Replacing the long-range repulsion in a C₁₁H₁₁ radical with one square by a short-range lower bound

The molecule is C₁₁H₁₁, with the SMILES [CH2]C1=CC(C(C=C)=CC=C)=C1. Its 11 carbons, numbered in that order, have one π orbital each, and the 11 bonds are 1–2–…–7, 8–9–10, 2–11, 4–11 and 5–8. The Hamiltonian is H = −t Σ hᵢⱼ + U Σ nᵢ↑nᵢ↓ + Σ Vᵢⱼ(nᵢ − 1)(nⱼ − 1), where hᵢⱼ = Σσ (c†ᵢσ cⱼσ + h.c.) hops along a bond. Here t = 2.4 eV and U = 11.26 eV. The geometry is idealized as flat, with bonds of 1.4 Å, regular rings, radial bonds from the rings and 120° angles in the chains; 3–4–5–8, 8–5–6–7, 4–5–8–9 and 5–8–9–10 are trans. The last sum has each pair of atoms once. At r Å apart, Vᵢⱼ is Ohno's form U/√(1 + (Ur/14.4)²) rounded to 0.01 eV, which at the shortest distances gives 7.59 eV at 1.40 Å, 6.11 eV at 1.98 Å and 5.25 eV at 2.425 Å.

E₀ is the lowest energy of this finite Pariser–Parr–Pople model with 11 π electrons. How much of the repulsion can a short-range model keep, while staying below it as an operator?

Bounds are rounded outwards (lower ones down, upper ones up), and the uniform repulsion W is rounded down. Errors come from the printed numbers.

Up to one-body terms the repulsion is ½Σᵢⱼ Vᵢⱼnᵢnⱼ, with Vᵢᵢ = U. Some of its rows are:
atom 1: 11.26, 7.59, 4.99, 3.98, 2.91, 2.50, 2.61, 2.50, 2.03, 1.79, 4.99
atom 2: 7.59, 11.26, 7.59, 6.11, 3.98, 3.24, 3.31, 3.24, 2.50, 2.13, 7.59
atom 3: 4.99, 7.59, 11.26, 7.59, 4.99, 4.30, 4.70, 3.60, 2.79, 2.27, 6.11
atom 4: 3.98, 6.11, 7.59, 11.26, 7.59, 5.25, 4.68, 5.25, 3.67, 2.87, 7.59
atom 5: 2.91, 3.98, 4.99, 7.59, 11.26, 7.59, 5.25, 7.59, 5.25, 3.67, 4.99
atom 6: 2.50, 3.24, 4.30, 5.25, 7.59, 11.26, 7.59, 5.25, 4.68, 3.28, 3.60

Put xᵢ = nᵢ − 1, so that Σxᵢ = 0; all eigenvalues below are on such neutral vectors. If V − W is positive semidefinite on them, dropping ½x·(V − W)x can only lower the energy. This is Onsager's argument, and it leaves the repulsion W and a one-body potential. The simpler model's ground state, tried in the full H, also gives an upper bound. A uniform on-site W can be as large as V's least eigenvalue, 1.724 eV, whose charge pattern is (0.07, −0.29, 0.29, −0.53, 0.53, −0.26, 0.07, −0.28, 0.14, −0.04, 0.31). With W = 1.72 eV, the dropped term's mean in H's numerical ground state is spread over V's eigenvectors as follows.

eigenvalue v | ⟨x²⟩ along it | ½(v − 1.72)⟨x²⟩
1.724 | 0.6274 | 0.001
2.161 | 0.5723 | 0.126
2.790 | 0.5436 | 0.291
3.340 | 0.5627 | 0.456
4.096 | 0.4812 | 0.572
4.867 | 0.2971 | 0.467
6.516 | 0.2472 | 0.593
9.131 | 0.1720 | 0.637
12.881 | 0.0932 | 0.520
19.504 | 0.0454 | 0.404

A small semidefinite program then chooses, for each of three ranges, a W that is positive semidefinite on neutral vectors and makes that mean nearly least, and V − W ⪰ 0 is checked exactly after rounding. The table has each entry where some W isn't 0.

atom or pair | V | W on-site | W up to one bond | W up to two bonds
1 | 11.26 | 5.93 | 6.18 | 8.71
2 | 11.26 | 0.01 | 3.42 | 6.96
3 | 11.26 | 3.11 | 4.52 | 4.64
4 | 11.26 | 1.36 | 3.38 | 4.60
5 | 11.26 | 0.75 | 3.52 | 5.17
6 | 11.26 | 1.95 | 4.79 | 5.94
7 | 11.26 | 4.12 | 5.53 | 6.94
8 | 11.26 | 3.23 | 4.25 | 5.31
9 | 11.26 | 0.46 | 4.47 | 6.21
10 | 11.26 | 5.53 | 5.93 | 7.96
11 | 11.26 | 2.70 | 4.67 | 6.10
1–2 | 7.59 | 0 | 1.64 | 4.35
2–3 | 7.59 | 0 | 0.96 | 2.46
2–11 | 7.59 | 0 | 0.85 | 3.21
3–4 | 7.59 | 0 | 1.26 | 1.17
4–5 | 7.59 | 0 | 0.96 | 2.05
4–11 | 7.59 | 0 | 1.07 | 2.04
5–6 | 7.59 | 0 | 1.06 | 2.32
5–8 | 7.59 | 0 | 1.11 | 1.83
6–7 | 7.59 | 0 | 2.06 | 3.24
8–9 | 7.59 | 0 | 1.16 | 2.38
9–10 | 7.59 | 0 | 1.98 | 3.79
1–3 | 4.99 | 0 | 0 | 1.03
1–11 | 4.99 | 0 | 0 | 1.81
2–4 | 6.11 | 0 | 0 | 0.89
3–5 | 4.99 | 0 | 0 | 0.29
3–11 | 6.11 | 0 | 0 | 1.07
4–6 | 5.25 | 0 | 0 | 0.42
4–8 | 5.25 | 0 | 0 | 0.62
5–7 | 5.25 | 0 | 0 | 1.07
5–9 | 5.25 | 0 | 0 | 0.35
5–11 | 4.99 | 0 | 0 | 0.12
6–8 | 5.25 | 0 | 0 | 0.25
8–10 | 5.25 | 0 | 0 | 1.19

Each interacting model's energy is certified by Barta's inequality in Lieb's cone of spin-reflection-positive states, in about 0.9 s. The best determinant found gives −20.707 eV, which is 1.458 eV above the last row's upper bound. Errors are measured from that bound, as shares of this correlation energy.

W | largest eigenvalue of V − W | dropped term's mean in H's state | Σ⟨nᵢ↑nᵢ↓⟩ in the simpler model | E₀ ≥ | E₀ ≤ | lower bound's error
none (Hartree) | 19.50 | 7.199 | 2.62 | −31.299 | −19.873 | 626%
uniform on-site | 17.78 | 4.067 | 2.30 | −27.068 | −21.056 | 336%
on-site | 17.15 | 2.721 | 2.07 | −25.392 | −21.487 | 221%
up to one bond | 12.57 | 1.406 | 1.98 | −23.718 | −21.988 | 107%
up to two bonds | 7.16 | 0.741 | 1.90 | −22.954 | −22.111 | 54%
all of V | 0.00 | 0.000 | 1.82 | −22.166 | −22.165 | –

Cutting V off in the fluctuations x, while keeping the one-body potential, isn't safe. Taking U alone or U and the bonds' Vᵢⱼ as W leaves least eigenvalues of −9.54 and −10.28 eV in V − W, and gives energies of about −12.938 and −29.865 eV, the first of which is above E₀.